Weighted clusters for the transverse-field Ising ferromagnet on the staggered dimer cubic lattice, J = (−0.2, −1, −0.5), h = 3

Spins 1/2 with Pauli matrices X, Y, Z sit on the infinite staggered dimer cubic lattice. Its 3D cell has two sites (A1, A2), and A2(−1,1,1) is A2 shifted by (−1,1,1) cells. Each cell's six bonds form three symmetry classes:
class 1, J₁ = −0.2: A1–A2 (making dimers)
class 2, J₂ = −1: A1–A2(−1,1,1) (making dimers)
class 3, J₃ = −0.5: A1–A2(−1,0,0), A1–A2(0,0,1), A1–A2(−1,1,0), A1–A2(0,1,1) (making sheets)
H = Σ J ZᵢZⱼ − h Σ Xᵢ counts each bond once, with h = 3. Bound the ground-state energy per site, e.

Bounds are rounded outwards (lower ones down, upper ones up), and a tiny safety margin can shift even round values. Unless stated otherwise, gaps and percentages come from the printed numbers.

Let z₁, z₂, z₃ be the means of ⟨ZZ⟩ over each class and x that of ⟨X⟩ over the sites. Then e = −0.1 z₁ − 0.5 z₂ − z₃ − 3x. A site's X term anticommutes with its half of its bonds, of norm 1.6. Their squares add, so e ≥ −√(3² + 1.6²) ≥ −3.4000.

Any state bounds e from above. These repeat a unit along the given cell vectors, perhaps with commuting or disjoint gates on top, so that interval arithmetic can evaluate them on the infinite lattice.
optimized unit | repeated by | e ≤
two unentangled spins | (1,0,0) (0,1,0) (0,0,1) | −3.0062
two spins with 6 commuting gates exp(−iθSᶻSᶻ), one a bond, in local axes | (1,0,0) (0,1,0) (0,0,1) | −3.0823
one 16-site cluster | (2,0,0) (1,−2,0) (0,1,2) | −3.0596
one 16-site cluster joined by four 4-site gates | (2,−2,0) (1,1,0) (1,0,2) | −3.0759

For Anderson's cluster bound, spread one cell's total couplings, −0.2 for z₁, −1 for z₂, −2 for z₃ and −6 for x, over the matching terms in a cluster, to make an operator W. Averaged over its symmetry copies, ⟨W⟩ = 2e in the ground state, so e ≥ λ/2 for its lowest eigenvalue λ. The weights can be tuned, and other terms added with weights that cancel over equivalent places, since neither changes that average. These are five of 38 clusters tried with tuned weights, each the best trade-off of bound and simplicity in its size range, except III, picked as a weaker contrast:
I, a square with two of its 16 neighbours: A1, A2, A1(1,0,0), A2(0,1,1), A1(1,1,1), A2(1,1,1)
II, A1 with its six neighbours and one further site: A1, A2(−1,1,1), A2, A1(−1,1,1), A2(−1,0,0), A2(0,0,1), A2(−1,1,0), A2(0,1,1)
III, a class-1 bond with eight of its ten neighbours: A1, A2, A1(1,0,0), A1(0,0,−1), A2(−1,0,0), A2(0,0,1), A1(1,−1,0), A1(0,−1,−1), A2(−1,1,0), A2(0,1,1)
IV, A1 with its six neighbours and four further sites: A1, A2(−1,1,1), A2, A2(−1,0,0), A2(0,0,1), A2(−1,1,0), A2(0,1,1), A1(−1,0,0), A1(0,0,1), A1(−1,1,0), A1(0,1,1)
V, a class-2 bond with its ten neighbours and two further sites: A1, A2(−1,1,1), A2, A1(−1,1,1), A1(1,−1,−1), A2(−2,2,2), A1(−1,0,0), A1(0,0,1), A2(−1,0,0), A2(0,0,1), A1(−1,1,0), A1(0,1,1), A2(−1,1,0), A2(0,1,1)

The table has certified lower bounds on e, with the number of free weights in brackets. The gap is from a row's best bound to the best trial state's energy, relative to that energy's magnitude, 3.0823.
cluster | sites | bonds by class | equal weights | tuned weights | added pair terms | added three-site terms | gap | seconds
I | 6 | 2+1+4 | −3.2671 | −3.1764 (1) | none free | none free | 3.1% | 0.3
II | 8 | 2+1+4 | −3.3567 | −3.1371 (5) | −3.1353 (13) | −3.1353 (27) | 1.7% | 1
III | 10 | 1+4+8 | −3.1840 | −3.1610 (1) | none free | none free | 2.6% | 0.5
IV | 11 | 5+1+8 | −3.3555 | −3.1219 (6) | −3.1172 (22) | −3.1172 (115) | 1.1% | 11
V | 14 | 6+3+8 | −3.2676 | −3.1183 (5) | −3.1149 (15) | not run | 1.1% | 34
On V, tuned weights close 81% of the gap from −3.2676 and added pair terms 1.8%. The 8 sites of II beat the 10 of III by 0.0257.

Number the sites of IV from 1 to 11. Each row's terms share its weight evenly.
for | terms | equal weight | mean in a ground state of that W | tuned weight
z₁ | 1–3 | −0.04 | 0.054 | −0.2
z₁ | 4–8, 5–9, 6–10, 7–11 | −0.16 | 0.149 | 0
z₂ | 1–2 | −1 | 0.761 | −1
z₃ | 1–4, 1–5, 1–6, 1–7 | −1 | 0.328 | −1.2
z₃ | 2–8, 2–9, 2–10, 2–11 | −1 | 0.328 | −0.8
x | 1 | −6/11 | 0.572 | −2.9
x | 2 | −6/11 | 0.572 | −2
x | 3 | −6/11 | 0.998 | −0.1
x | 4, 5, 6, 7 | −24/11 | 0.939 | −0.6
x | 8, 9, 10, 11 | −24/11 | 0.939 | −0.4
Equal weights let x be 0.572 on site 1 but 0.998 on the equivalent site 3. Tuning gives these two terms the weights −2.9 and −0.10, and both means become 0.935 in a mixture of the tuned W's lowest states. With these rounded weights, interval Cholesky factorization proves W ≥ −6.2441, so e ≥ −3.1221. The table's −3.1219 comes from a separate certificate, with the weights tuned to seven decimals.

That optimum still tells apart operators that the lattice makes equivalent. Added terms equalize the sets (a) and (b) in turn, each the best of up to four tried, using three of the 16 further free weights.
set | added terms | mean just before its turn | weight
(a) | Y₁Y₉, Y₁Y₁₁, Y₁Y₈, Y₁Y₁₀ | −0.011 | 0.29
(a) | Y₂Y₅, Y₂Y₇, Y₂Y₄, Y₂Y₆ | −0.022 | −0.12
(a) | Y₃Y₅, Y₃Y₇, Y₃Y₄, Y₃Y₆ | −0.091 | −0.17
(b) | Y₁Y₃ | −0.049 | −0.13
(b) | Y₄Y₈, Y₅Y₉, Y₆Y₁₀, Y₇Y₁₁ | −0.029 | 0.13
The ten earlier weights are now −0.36, 0.16, −1, −1.42, −0.58, −3.59, −1.53, −0.12, −0.57, −0.19. With this rounding, W ≥ −6.2363, so e ≥ −3.1182, a gain of 0.0039. With unrounded weights, the two steps bring 79% and 21% of the gain. The table's −3.1172 comes from a separate certificate, with all 22 free weights tuned to seven decimals.

The best lower bound is the table's entry for V with added pair terms, whose certificate isn't printed. So −3.1149 ≤ e ≤ −3.0823, which is 0.0761 to 0.1087 below the unentangled state's −3.0062. Quantum Monte Carlo on 1024 sites at temperature 1/10 gives an uncertified −3.0878 ± 0.0008, 83% of the way from the lower bound to the upper.
uncertified mean | optimum of cluster V | best trial state | difference × coefficient in e
z₁ | 0.0991 | 0.0308 | 0.0068
z₂ | 0.2249 | 0.1580 | 0.0335
z₃ | 0.1691 | 0.0775 | 0.0916
x | 0.9411 | 0.9742 | −0.0993
The last column adds up to 0.0326, which is cluster V's gap.

Retuning cluster IV, without added terms, at other values of h gives these bounds, beside its uncertified means:
h | e ≥ | z₁ | z₂ | z₃ | x
0 | −1.6001 | 1.00 | 1.00 | 1.00 | 0.00
1 | −1.7581 | 0.90 | 0.90 | 0.90 | 0.32
2 | −2.2646 | 0.50 | 0.55 | 0.51 | 0.72
4 | −4.0805 | 0.08 | 0.15 | 0.10 | 0.97
5 | −5.0607 | 0.05 | 0.11 | 0.07 | 0.99
7 | −7.0409 | 0.03 | 0.08 | 0.05 | 0.99
Used as a trial state at another h, the original ground state has energy e + (−x)(h − 3), which can't be below that row's bound. Since e ≤ −3.0823, h = 5 gives x ≤ (−5.0607 + 3.0823)/(−2) ≤ 0.990 and h = 2 gives x ≥ (−2.2646 + 3.0823)/1 ≥ 0.817.